Free energy of a spin-1/2 Heisenberg cluster of seven sites

Quantum spins a, b, c, d, e, f, g of size 1/2 have H = ΣJ S·S′ = a·b + a·d + a·e + a·f + b·c + c·d + c·f + c·g − d·e. With ħ and Boltzmann's constant 1, bound F = −T ln Z at T = 1.

Bounds are rounded outwards (lower ones down, upper ones up), and the gaps between them come from the printed numbers.

There are 2⁷ = 128 states. With X = S(S + 1) = 3/4, the means mₙ of Hⁿ over them are m₁ = 0, m₂ = ΣJ²XX′/3 = (8×(3/4)² + (3/4)²)/3 = 27/16 and, with one triangle, ade, m₃ = (2/3)ΣΠ(JX) − ΣJ³XX′/6 = (2/3)(−27/64) − (63/16)/6 = −15/16. Exact integer traces give the next ones as 1941/256, −1515/128, 216207/4096, −510069/4096.

Adding angular momenta, a·(b + d + e + f) ≥ −3/2, c·(b + d + f + g) ≥ −3/2 and −d·e ≥ −1/4, so H ≥ −13/4. Likewise a·(b + d + e + f) ≤ 1, c·(b + d + f + g) ≤ 1 and −d·e ≤ 3/4, so H ≤ 11/4.

Z/128 is the mean over the spectrum of φ(x) = exp(−x), whose derivatives alternate in sign. A Gauss, Radau or Lobatto rule replaces the spectrum by a few weighted nodes with the same first K moments. It fixes none, one or both of those two ends as nodes, and the others are the roots of an orthogonal polynomial. By Hermite's remainder it overestimates Z if it has a node at −13/4, and otherwise underestimates it.
K = 2: Radau gives (27/196) φ(−13/4) + (169/196) φ(27/52) ≈ 3.553 + 0.513, so F ≥ −6.255.
   Radau gives (121/148) φ(−27/44) + (27/148) φ(11/4) ≈ 1.5102 + 0.0117, so F ≤ −5.271.
K = 3: Lobatto gives (533/6056) φ(−13/4) + 0.8118 φ(3/232) + (509/5080) φ(11/4) ≈ 2.2699 + 0.8014 + 0.0064, so F ≥ −5.977.
   Gauss, from the roots of 144x² + 80x − 243, gives 0.39545 φ(−1.6062) + 0.60455 φ(1.051) ≈ 1.971 + 0.211, so F ≤ −5.632.
K = 4: Radau, from the roots of 8144x² − 4824x − 8889, gives 0.05230 φ(−13/4) + 0.5248 φ(−0.7897) + 0.4229 φ(1.382) ≈ 1.349 + 1.156 + 0.106, so F ≥ −5.812.
   Radau, from the roots of 8528x² + 12648x − 9537, gives 0.258996 φ(−2.03315) + 0.6869 φ(0.5500) + 0.05409 φ(11/4) ≈ 1.9782 + 0.3963 + 0.0035, so F ≤ −5.718.
K = 5: Lobatto, from the roots of 315472x² + 17304x − 346971, gives 0.04418 φ(−13/4) + 0.41909 φ(−1.0765) + 0.50989 φ(1.0217) + 0.02684 φ(11/4) ≈ 1.1394 + 1.2298 + 0.1836 + 0.0017, so F ≥ −5.790.
   Gauss, from the roots of x³ + 1.4339x² − 3.6965x − 1.4822, gives 0.11865 φ(−2.626) + 0.55218 φ(−0.3628) + 0.32917 φ(1.5554) ≈ 1.640 + 0.794 + 0.069, so F ≤ −5.769.
K = 6: Radau, from the roots of x³ − 0.34574x² − 2.6423x + 0.46025, gives 0.0366611 φ(−13/4) + 0.24123 φ(−1.5502) + 0.4844 φ(0.1722) + 0.2377 φ(1.724) ≈ 0.946 + 1.137 + 0.408 + 0.042, so F ≥ −5.782.
   Radau, from the roots of x³ + 2.24026x² − 2.50049x − 2.38396, gives 0.086537 φ(−2.8265) + 0.48122 φ(−0.67090) + 0.4161 φ(1.257) + 0.01612 φ(11/4) ≈ 1.4613 + 0.9413 + 0.1184 + 0.0010, so F ≤ −5.777.

Twenty traces took <0.01 s. Gaps are relative to −T ln 128 − F, which is 0.928 at the last row's midpoint.
K | F ≥ | F ≤ | gap
6 | −5.7813 | −5.7770 | 0.46%
7 | −5.78017 | −5.77948 | 0.074%
8 | −5.77980 | −5.77968 | 0.013%
9 | −5.779763 | −5.779748 | 0.0016%
10 | −5.7797547 | −5.7797528 | 0.00020%
11 | −5.77975414 | −5.77975394 | 2.2×10⁻⁵%
For the lower bound at K = 6, the bond-by-bond floor −25/4 gives −5.7975, and the floor −3.21 from a certified diagonalization gives −5.7810.

The susceptibility has χT = tr M²e^(−H/T)/Z, with M = ΣSᶻ. The same rules bound that trace, on the spectrum weighted by M², and it is divided by the opposite bound on Z. The mean of M² over all states is ΣX/3 = 7/4, that of M²H is (2/9)ΣJXX′ = 7/8, and higher powers of H give 201/64, 235/128, 12107/1024, −5473/2048. With K = 12:
T | F ≥ | F ≤ | χT ≥ | χT ≤
4 | −19.629 | −19.628 | 1.539 | 1.540
2 | −10.158 | −10.157 | 1.354 | 1.355
1 | −5.780 | −5.779 | 1.102 | 1.103
1/2 | −4.106 | −4.105 | 1.013 | 1.014
1/4 | −3.578 | −3.576 | 1.14 | 1.16